Where are the electrons of the radium atom?

The radium atom has 88 electrons and a fixed nucleus, with H = Σᵢ(−½∇ᵢ² − 88/rᵢ) + W (continuum, nonrelativistic, atomic units), where W sums 1/rᵢⱼ over 3828 pairs. Let n count the electrons within R of the nucleus. Bound ⟨n⟩ in an exact ground state, of energy E, for R = 0.023, 0.078, 0.21, 0.61 and 5.3 bohr.

Bounds are rounded outwards (lower ones down, upper ones up). The gap and percentages come from the printed numbers.

The Hartree–Fock determinant [Rn] 7s² ¹S gives E ≤ −23094. So for any number t, a lower bound L on H + tn gives, in the ground state, t⟨n⟩ ≥ L − E ≥ L + 23094. Smearing the 88 electrons to Gaussians of width s lowers their repulsion, and their difference from a screening charge (charges q shaped like exp(−r²/a²)) has a positive Coulomb energy. Dropping that square gives Onsager's inequality W ≥ Σᵢu(rᵢ) − D, with u(r) = maxₛ[Σq erf(r/√(a² + s²))/r − 1/(√(2π)s)] and D = ΣΣqq′/√(π(a² + a′²)). That leaves independent electrons, whose lowest levels we add up. At t = 0, (q, a) = (4, 0.025), (16.3, 0.094), (38.6, 0.3), (26.9, 1) gives D ≤ 8982.52 (the unrounded sum of self-energies near 255, 1128, 1981, 289 and cross terms near 756, 579, 121, 2258, 493, 1122). At a few radii, with one term for each Gaussian and the smeared electron's self-energy last, adding the terms as rounded:

r | best s | u(r) | screened charge 88 − ru
0.01 | 0.012 | 156 + 193 + 145 + 30 − 33 = 491 | 83.1
0.03 | 0.017 | 112 + 186 + 144 + 30 − 23 = 449 | 74.5
0.1 | 0.036 | 39.9 + 136.9 + 139.1 + 30.2 − 11.1 = 335.0 | 54.5
0.3 | 0.086 | 13.3 + 54.3 + 106.3 + 29.4 − 4.6 = 198.7 | 28.4
1 | 0.31 | 4.00 + 16.30 + 38.56 + 22.15 − 1.29 = 79.72 | 8.3
3 | 1.2 | 1.33 + 5.43 + 12.86 + 8.91 − 0.33 = 28.20 | 3.4
10 | 4.2 | 0.400 + 1.629 + 3.857 + 2.687 − 0.095 = 8.478 | 3.2

Lower bounds on the filled levels of −½∇² − 88/r + u are 1s² −3395.23, 2s² −587.81, 2p⁶ −569.55, 3s² −147.27, 3p⁶ −138.00, 3d¹⁰ −120.24, 4s² −36.60, 4p⁶ −32.32, 4d¹⁰ −24.26, 4f¹⁴ −13.12, 5s² −8.10, 5p⁶ −6.46, 5d¹⁰ −3.59, 6s² −1.53, 6p⁶ −1.14, 6d² −0.62, so E ≥ −14503.72 − 8982.52 ≥ −23487. That gap, 393 or 1.7% of the upper bound's size, gets divided by t, so t can't be small, while a large t distorts the atom.

The term tn is a barrier of radius R for t > 0, which bounds the count from below, and a well for t < 0, which bounds it from above. The screening is refitted each time. The table has the best t tried from a round series, and, if that gives information, a smaller and a larger one.

R | t | L | count
0.023 | 1000 | −21585 | ≥ 1.5
0.023 | 2000 | −19939 | ≥ 1.5
0.023 | 5000 | −17038 | ≥ 1.2
0.023 | −700 | −24978 | ≤ 2.7
0.023 | −1500 | −26876 | ≤ 2.6
0.023 | −3000 | −31224 | ≤ 2.8
0.078 | 150 | −22046 | ≥ 6.9
0.078 | 300 | −20741 | ≥ 7.8
0.078 | 700 | −18094 | ≥ 7.1
0.078 | −150 | −25074 | ≤ 13.2
0.078 | −300 | −26834 | ≤ 12.5
0.078 | −700 | −32524 | ≤ 13.5
0.21 | 50 | −22118 | ≥ 19.5
0.21 | 100 | −20858 | ≥ 22.3
0.21 | 200 | −18844 | ≥ 21.2
0.21 | −50 | −24981 | ≤ 37.8
0.21 | −100 | −26652 | ≤ 35.6
0.21 | −200 | −30541 | ≤ 37.3
0.61 | 20 | −22321 | ≥ 38.6
0.61 | 50 | −20863 | ≥ 44.6
0.61 | 100 | −19168 | ≥ 39.2
0.61 | −20 | −24746 | ≤ 82.6
0.61 | −50 | −26924 | ≤ 76.6
0.61 | −100 | −31114 | ≤ 80.2
5.3 | 20 | −22005 | ≥ 54.4
5.3 | 50 | −20231 | ≥ 57.2
5.3 | 100 | −17979 | ≥ 51.1
5.3 | −700 | −85087 | ≤ 88.6 (no information)

For the barrier of height 2000 and radius 0.023, (q, a) = (3.8, 0.03), (16.5, 0.099), (38.1, 0.3), (27.5, 1) gives D ≤ 8752.15 and, per electron, the lower bounds 1s² −2070.36, 2p⁶ −516.09, 2s² −472.24, 3p⁶ −125.09, 3d¹⁰ −123.21, 3s² −122.71, 4s² −30.50, 4p⁶ −29.21, 4d¹⁰ −25.16, 4f¹⁴ −13.88, 5s² −6.56, 5p⁶ −5.71, 5d¹⁰ −3.76, 6s² −1.27, 6p⁶ −1.01, 6d² −0.60, so H + tn ≥ −11186.76 − 8752.15 ≥ −19939. Hence ⟨n⟩ ≥ (−19939 + 23094)/2000 ≥ 1.5.

For the well of depth 1500 and radius 0.023, (q, a) = (4.7, 0.023), (16.1, 0.093), (38.4, 0.3), (26.7, 1) gives D ≤ 9262.22 and, per electron, the lower bounds 1s² −4570.93, 2p⁶ −658.97, 2s² −639.72, 3p⁶ −157.50, 3s² −157.30, 3d¹⁰ −116.85, 4s² −38.92, 4p⁶ −37.04, 4d¹⁰ −23.22, 4f¹⁴ −12.21, 5s² −8.58, 5p⁶ −7.47, 5d¹⁰ −3.31, 6s² −1.57, 6p⁶ −1.22, 7s² −0.59, so H + tn ≥ −17613.16 − 9262.22 ≥ −26876. Hence ⟨n⟩ ≤ (−26876 + 23094)/(−1500) ≤ 2.6.

Taking the best rows, and that the count lies between 0 and 88:

R | subshells with ⟨r⟩ < R | determinant's count | certified count | enclosed charge 88 − ⟨n⟩
0.023 | 1s | 2.0 | 1.5 to 2.6 | 85.4 to 86.5
0.078 | 1s 2s 2p | 10.0 | 7.8 to 12.5 | 75.5 to 80.2
0.21 | 1s 2s 2p 3s 3p 3d | 28.1 | 22.3 to 35.6 | 52.4 to 65.7
0.61 | 1s 2s 2p 3s 3p 3d 4s 4p 4d 4f | 60.1 | 44.6 to 76.6 | 11.4 to 43.4
5.3 | 1s 2s 2p 3s 3p 3d 4s 4p 4d 4f 5s 5p 5d 6s 6p | 87.0 | 57.2 to 88.0 | 0.0 to 30.8

The intervals span 55%, 47%, 47%, 53% and 35% of the determinant's counts. On average at most 30.8 electrons lie beyond 5.3 bohr.